Free energy of a four-colour plaquette model on the square lattice

Each site of the infinite square lattice has one of the colours a, b, c, d. Counting the distinct colours in it, each 2×2 block has Boltzmann weight 1 with one colour; 2 with two colours; and is otherwise forbidden. Bound κ = lim Z^(1/N), where Z sums these weights on a rectangle of N sites with free boundaries. The free energy per site is −kT ln κ.

Bounds are rounded outwards (lower ones down, upper ones up). Gaps and percentages come from the printed numbers.

Let λₙ and μₙ be the growth factors of Z per row on an open strip and on a cylinder, with rows of n sites. Building Z column by column instead uses a matrix S that is symmetric, because the weights are mirror symmetric. Rayleigh's principle for S, with half of a strip as trial vector, gives κ^(n−m) ≥ λₙ/λₘ for odd m < n, and tr Sⁿ gives κⁿ ≤ μₙ for even n (Calkin–Wilf).

Each growth factor is the top eigenvalue of a transfer matrix T. Rows equivalent under spatial symmetry or any permutation of the states form one class. Entry (i, j) sums the weights of all rows of class j that can follow one of class i. Rows that are forbidden, or that nothing can follow, are left out.

Strip of 1, on a alone: λ₁ = 4.
Strip of 2, on aa, ab: T = [7 12; 4 4], so λ₂ = (11 + √201)/2 ≈ 12.589.
Cylinder of 2, joined both ways round, on aa, ab: T = [13 24; 8 8], so μ₂ = (21 + √793)/2 ≈ 24.580.
Strip of 3, on aaa, aab, aba, abc: T = [13 36 24 24; 6 22 8 8; 8 16 8 0; 4 8 0 4] has the characteristic factor x³ − 43x² − 130x + 2000, so λ₃ ≈ 44.903.
Cylinder of 3, on aaa, aab, abc: T = [25 108 0; 12 44 0; 0 0 8] has the characteristic factor x² − 69x − 196, so μ₃ = (69 + √5545)/2 ≈ 71.732.
Strip of 4, on aaaa, aaab, aaba, aabb, aabc, abab, abac, abba, abbc, abca, abcd: T = [25 60 72 24 96 48 96 36 24 0 0; 10 30 44 28 32 16 32 12 8 0 0; 12 44 28 12 16 16 16 16 16 0 0; 8 56 24 10 16 16 32 16 32 16 16; 8 16 8 4 20 0 8 0 8 8 8; 16 32 32 16 0 16 0 16 0 0 0; 8 16 8 8 8 0 8 0 8 0 0; 12 24 32 16 0 16 0 12 0 0 0; 4 8 16 16 16 0 16 0 4 0 0; 0 0 0 8 16 0 0 0 0 8 0; 0 0 0 8 16 0 0 0 0 0 8] maps (242, 117, 105, 113, 41, 95, 40, 82, 42, 10, 10) to (39638, 19146, 17148, 18570, 6736, 15616, 6536, 13384, 6856, 1640, 1640), so 13384/82 ≤ λ₄ ≤ 15616/95. Numerically, λ₄ ≈ 163.73.
Cylinder of 4, on aaaa, aaab, aabb, aabc, abab, abac, abcd: T = [49 240 96 0 96 192 0; 20 132 48 0 32 32 0; 16 96 52 0 32 0 0; 0 0 0 40 0 0 0; 32 128 64 0 32 0 0; 16 32 0 0 0 16 0; 0 0 0 0 0 0 16] has the characteristic factor x⁵ − 281x⁴ + 3320x³ + 586672x² − 9009408x − 26058752, so μ₄ ≈ 260.08.

Each eigenvalue lies between a Rayleigh quotient and the largest ratio (Tv)ᵢ/vᵢ of a positive vector (Collatz–Wielandt), and what follows uses those enclosures unrounded, or the exact values. The table takes the best m, and gives the least gap so far in ln κ over the estimated entropy, Δ ≈ 0.70 per site. The time at n = 5 includes finding μ₅.
n | m | κ ≥ | κ ≤ | gap/Δ | time
2 | 1 | 3.1471 | 4.9579 | 65% | <0.01 s
3 | 1 | 3.3504 | – | 56% | <0.01 s
4 | 3 | 3.6462 | 4.0159 | 14% | <0.01 s
5 | 3 | 3.6815 | – | 12% | 0.01 s
6 | 5 | 3.7427 | 3.8879 | 5.4% | 0.05 s
7 | 5 | 3.7524 | – | 5.1% | 0.06 s
8 | 7 | 3.7733 | 3.8517 | 2.9% | 1 s
9 | 7 | 3.7775 | – | 2.8% | 2 s

The trial vector may also weight the states a, b, c, d along each side of the strip: (0, 1, 1, 0) lifts √(λ₃/λ₁) from 3.3504 to 3.7895, and (0, 1, 1, 0) lifts √(λ₅/λ₃) from 3.6815 to 3.8150.

Altogether 3.8150 ≤ κ ≤ 3.8517, so 1.3389 ≤ ln κ ≤ 1.3486. Averaging each interaction independently, like Pauling, gives κ ≈ 4 × 43/64 = 2.6875, whose logarithm lies 50% of Δ below the lower bound.